Casimir bounds for V₁₀ as a 10-site fragment of the face-centred cubic lattice

Sites 1, 2, 4, 5, 6, 7, 9, 10 are V⁴⁺ (s = 1/2); sites 3, 8 are V³⁺ (s = 1). H = Σ J Sᵢ·Sⱼ over 19 bonds (model values, cm⁻¹):
J = 40 on 2–3, 2–8, 3–4, 3–9, 7–8, 8–9
J = 20 on 1–2, 1–6, 1–7, 2–6, 2–7, 4–5, 4–9, 4–10, 5–9, 5–10, 6–7, 9–10
J = −10 on 3–8
Bound E₀, the lowest of its 2304 energies, by splitting H into solvable pieces.

Bounds are rounded outwards (lower ones down, upper ones up). Gaps, the slack and its shares come from the printed numbers.

If H is a sum of pieces, E₀ is at least the sum of their lowest eigenvalues. S(A) sums the spins on the sites A, so S(A)² = Σ s(s+1) + 2Σ Sᵢ·Sⱼ. Two such spins of sizes a and b, coupled to c (written a ⊗ b → c), have S(A)·S(B) = [c(c+1) − a(a+1) − b(b+1)]/2. Images are under the 8 symmetries generated by (5 10) and (1 5)(2 9)(3 8)(4 7)(6 10).

Minimizing each bond, E₀ ≥ −12×20×(1/2)×(1/2 + 1) − 6×40×(1/2)×(1 + 1) − 10×1×1 = −430. That would need S₂·S(1,3,6,7,8) = −3×0.75 − 2×1 = −4.25, below its minimum −2.25.

A star is a site with some of its neighbours. A linear program shares the couplings among stars:
  10 S₂·S(1,3,6,7,8) ≥ −10×(1/2)×(7/2 + 1) = −22.5; likewise S₉·S(3,4,5,8,10)
  10 S₄·S(3,5,9,10) ≥ −10×(1/2)×(5/2 + 1) = −17.5; likewise S₇·S(1,2,6,8)
  10 S₁·S(2,6,7) ≥ −10×(1/2)×(3/2 + 1) = −12.5; likewise S₅·S(4,9,10), S₆·S(1,2,7) and S₁₀·S(4,5,9)
  30 S₃·S(2,4,9) ≥ −30×1×(3/2 + 1) = −75; likewise S₈·S(2,7,9)
  −10 S₃·S₈ ≥ −10×1×1 = −10
Pairs in several pieces get their full J: 2×10 = 20 on 1–2, 1–6, 1–7, 2–7; 30 + 10 = 40 on 2–3, 2–8, 3–4 (and pairs equivalent by symmetry). So E₀ ≥ −2×22.5 − 2×17.5 − 4×12.5 − 2×75 − 10 = −290. No weights do better: ⟨Sᵢ·Sⱼ⟩ = −0.25 on 1–2, 1–7, 2–6, 2–7, 4–5, 4–9, 4–10, 5–9, 6–7, 9–10; −0.75 on 1–6, 5–10; −1 on 2–3, 3–4, 7–8, 8–9; −0.5 on 2–8, 3–9; 1 on 3–8 obeys all such inequalities at this energy. But it makes S(1,2,6)² = 2.25 + 2×(−2×0.25 − 0.75) = −0.25, below its minimum 0.75.

Adding triangles and tetrahedra:
  10 S(1,2,6,7)² ≥ 0; likewise S(4,5,9,10)²
  40 S₃·S(2,4,9) ≥ −40×1×(3/2 + 1) = −100; likewise S₈·S(2,7,9)
  −10 S₃·S₈ ≥ −10×1×1 = −10
Subtract the squares' s(s+1) terms, 80×0.75 = 60. So E₀ ≥ −2×100 − 10 − 60 = −270. Bicliques such as S(2,7)·S(1,6,8) gain nothing.

S(A)², S(B)² and S(A)·S(B) commute, so mixed pieces are solvable too, bonded or not:
  20 S₂·S(1,3,6,8) + (5/3) S(1,3,6,8)² is least at 1/2 ⊗ 3 → 5/2: 20×(−2) + (5/3)×12 = −20 [2 images]
  −(10/3) S(1,6)·S(3,8) + (10/3) S(1,6)² − (25/6) S(3,8)² is least at 1 ⊗ 2 → 3: −(10/3)×2 + (10/3)×2 − (25/6)×6 = −25 [2 images]
  20 S₂·S(3,7,8) + 2 S(3,7,8)² is least at 1/2 ⊗ 5/2 → 2: 20×(−7/4) + 2×(35/4) = −35/2 [2 images]
  20 S₄·S(3,5,10) + (5/2) S(3,5,10)² is least at 1/2 ⊗ 2 → 3/2: 20×(−3/2) + (5/2)×6 = −15 [2 images]
  −5 S₃·S(5,10) + (5/2) S(5,10)² is least at 1 ⊗ 1 → 2: −5×1 + (5/2)×2 = 0 [2 images]
  −4 S₃·S(7,8) + 8 S(7,8)² is least at 1 ⊗ 1/2 → 3/2: −4×(1/2) + 8×(3/4) = 4 [2 images]
Pairs in several pieces get their full J: 10/3 − 10/3 = 0 on 1–3; 20/3 + 2×5 + 10/3 = 20 on 1–6; 5 + 10/3 − 10/3 − 5 = 0 on 1–8; 2×20 = 40 on 2–3, 2–8; 20 + 16 + 4 = 40 on 3–4; 4 − 4 = 0 on 3–7; 2×4 + 2×10/3 − 2×4 − 2×25/3 = −10 on 3–8 (and pairs equivalent by symmetry). Subtract the squares' s(s+1) terms, 60×(3/4) + 19×2 = 83. So E₀ ≥ −2×20 − 2×25 − 2×35/2 − 2×15 + 2×4 − 83 = −230.

Any state's mean energy bounds E₀ from above. A collinear state with 2, 4, 7, 9 down frustrates 1–6, 2–7, 4–9, 5–10 and gives −6×20 − 10 − 8×5 + 4×5 = −150. In a coupled state Sᵢ acts as gᵢS(A) (projection theorem), with g = 1 at first. Joining A to B adds the energy K times the product S(A)·S(B), where K = Σ J gᵢgⱼ over the bonds between them:
  Align S(2,9) to 1: g = 1/2.
  S₅ with S₁₀, 1/2 ⊗ 1/2 → 0: product (0 − 0.75 − 0.75)/2 = −0.75, K = 20, energy −15.
  S₃ with S₄, 1 ⊗ 1/2 → 1/2: product (0.75 − 2 − 0.75)/2 = −1, K = 40, energy −40; g scales by (2 − 1)/0.75 = 4/3 and −1/3.
  S₁ with S₆, 1/2 ⊗ 1/2 → 0: product (0 − 0.75 − 0.75)/2 = −0.75, K = 20, energy −15.
  S(2,9) with S(3,4), 1 ⊗ 1/2 → 1/2: product (0.75 − 2 − 0.75)/2 = −1, K = 2×40×(1/2)×(4/3) + 20×(−1/3)×(1/2) = 50, energy −50; g scales by (2 − 1)/0.75 = 4/3 and −1/3.
  S₇ with S₈, 1/2 ⊗ 1 → 1/2: product (0.75 − 0.75 − 2)/2 = −1, K = 40, energy −40; g scales by (0.75 − 1)/0.75 = −1/3 and 4/3.
  S(2,3,4,9) with S(7,8), 1/2 ⊗ 1/2 → 0: product (0 − 0.75 − 0.75)/2 = −0.75, K = 20×(−1/3)×(2/3) + 2×40×(2/3)×(4/3) − 10×(−4/9)×(4/3) = 1960/27, energy −490/9.
So E₀ ≤ −2×15 − 2×40 − 50 − 490/9 = −1930/9, with S = 0.

method | certified E₀ | relative gap to −221.576
19 bonds | ≥ −430.00 | 94%
+ 112 stars | ≥ −290.00 | 31%
+ 14 triangles and tetrahedra | ≥ −270.00 | 22%
+ 15 bicliques | ≥ −270.00 | 22%
12 pieces as above | ≥ −230.00 | 3.8%
SDP, ⟨O†O⟩ ≥ 0 for O linear in the spins (17 moments, <0.1 s) | ≥ −373.94 | 69%
SDP, O quadratic (199 moments, 0.2 s) | ≥ −221.625 | 0.022%
collinear | ≤ −150.00 | 32%
coupled | ≤ −214.44 | 3.2%
diagonalization (blocks ≤ 145, <0.1 s) | −221.577 to −221.576 | 0

Uncertified ⟨Sᵢ·Sⱼ⟩, averaged over images, in the ground state (coupled state in brackets): 0.000 (0.000) on 1–2, −0.750 (−0.750) on 1–6, 0.000 (0.000) on 1–7, −0.749 (−0.667) on 2–3, 0.221 (0.167) on 2–7, −0.700 (−0.667) on 2–8, −0.955 (−1.000) on 3–4, 0.808 (0.444) on 3–8. The last split's slack, −221.576 + 230 = 8.424, divides among its pieces by how far their means in that state (from unrounded correlations) exceed their minima:
piece | mean | minimum | share with images
−(10/3) S(1,6)·S(3,8) + (10/3) S(1,6)² − (25/6) S(3,8)² | −23.4 | −25 | 38%
−4 S₃·S(7,8) + 8 S(7,8)² | 5.1 | 4 | 26%
20 S₄·S(3,5,10) + 2.5 S(3,5,10)² | −14.10 | −15 | 21%
20 S₂·S(1,3,6,8) + (5/3) S(1,3,6,8)² | −19.63 | −20 | 9%
20 S₂·S(3,7,8) + 2 S(3,7,8)² | −17.27 | −17.5 | 5%
−5 S₃·S(5,10) + 2.5 S(5,10)² | 0 | 0 | 0%
Rounding makes the shares total 99%.

Diagonalization finds S = 0 for the ground state. It puts other total spins, led by 1, above −214.33, so at least 7.246 cm⁻¹ higher.